A ring of 22 squares around 2/5 of a flux quantum

A B · · · ·
C D E F G ·
H ○ I J K ·
L M N O P Q
R S T · · ·
U V · · · ·

A flux f = 2/5 threads the hole ○, and the lettered unit squares are field-free, with Neumann walls. Bound the lowest eigenvalue λ₁ of the continuum magnetic Laplacian.

Bounds, including those on the difference between two levels, are rounded outwards (lower ones down, upper ones up). Gaps and that difference come from the printed bounds.

For an upper bound, let ψ have constant modulus, and let its phase change only across the strips from the hole to the outside: H of length 1; BD of length 2; IJK and MSV of length 3. They add like resistors, to Σ1/length = 13/6, so λ₁ ≤ (4π/5)²/(22×13/6) ≤ 0.133.

From below, split ψ into its means on the squares and a remainder, which costs at least π². That gives 1/λ₁ ≤ 1/a + 1/π², where a is the lowest level of the squares' graph Laplacian, with the phase 4π/5 on LM, RS and UV. Less 0.0383, that matrix has these Gaussian pivots:

square | neighbours | diagonal | pivot
A | B C | 1.9617 | 1.962
B | A D | 1.9617 | 1.452
C | A D H | 2.9617 | 2.273
D | B C E | 2.9617 | 1.470
E | D F I | 2.9617 | 2.281
F | E G J | 2.9617 | 2.523
G | F K | 1.9617 | 1.565
H | C L | 1.9617 | 1.194
I | E J N | 2.9617 | 2.389
J | F I K O | 3.9617 | 2.822
K | G J P | 2.9617 | 1.700
L | H M R | 2.9617 | 2.092
M | L N S | 2.9617 | 2.484
N | I M O T | 3.9617 | 3.027
O | J N P | 2.9617 | 1.953
P | K O Q | 2.9617 | 1.432
Q | P | 0.9617 | 0.263
R | L S U | 2.9617 | 2.373
S | M R T V | 3.9617 | 2.852
T | N S | 1.9617 | 0.678
U | R V | 1.9617 | 1.361
V | S U | 1.9617 | 0.0020

All 22 are positive, so a > 0.0383 and λ₁ ≥ 0.0381. On Crouzeix–Raviart triangles of diameter h:

h | edges | Liu's bound | linear Ritz | gap/Ritz | time
1 | 146 | 0.0415 | 0.0529 | 22% | 20 ms
1/2 | 556 | 0.0445 | 0.0492 | 9.6% | 40 ms
1/4 | 2168 | 0.0458 | 0.0478 | 4.2% | 80 ms
1/8 | 8560 | 0.04642 | 0.04715 | 1.5% | 0.3 s

Given Liu's bound on a higher level, Lehmann–Goerisch with quartic elements encloses two.

f | graph bound | given | λ₁ | λ₂ | strips' bound
1/10 | 0.00281 | λ₃ ≥ 0.298 | 0.003510 to 0.003511 | 0.2265 to 0.2266 | 3π²/3575 ≤ 0.00829
1/5 | 0.0109 | λ₃ ≥ 0.313 | 0.01368 to 0.01370 | 0.2001 to 0.2002 | 12π²/3575 ≤ 0.0332
3/10 | 0.0236 | λ₃ ≥ 0.325 | 0.02926 to 0.02927 | 0.1705 to 0.1706 | 27π²/3575 ≤ 0.0746
2/5 | 0.0381 | λ₃ ≥ 0.333 | 0.04678 to 0.04679 | 0.1438 to 0.1439 | 48π²/3575 ≤ 0.133
9/20 | 0.0439 | λ₃ ≥ 0.335 | 0.05354 to 0.05355 | 0.1347 to 0.1348 | 243π²/14300 ≤ 0.168
1/2 | 0.0462 | λ₃ ≥ 0.335 | 0.05622 to 0.05623 | 0.1312 to 0.1313 | 3π²/143 ≤ 0.208

At f = 1/2 they avoid crossing by 0.0749 to 0.0751, and the lower quartic state has these probabilities, in percent and uncertified:

0.7 1.1   ·   ·   ·   ·
0.3 1.4 3.9 6.0 7.1   ·
0.4   ○ 5.1 6.4 7.5   ·
2.5 4.0 5.5 6.8 7.9 8.7
4.2 4.8 5.5   ·   ·   ·
5.0 5.2   ·   ·   ·   ·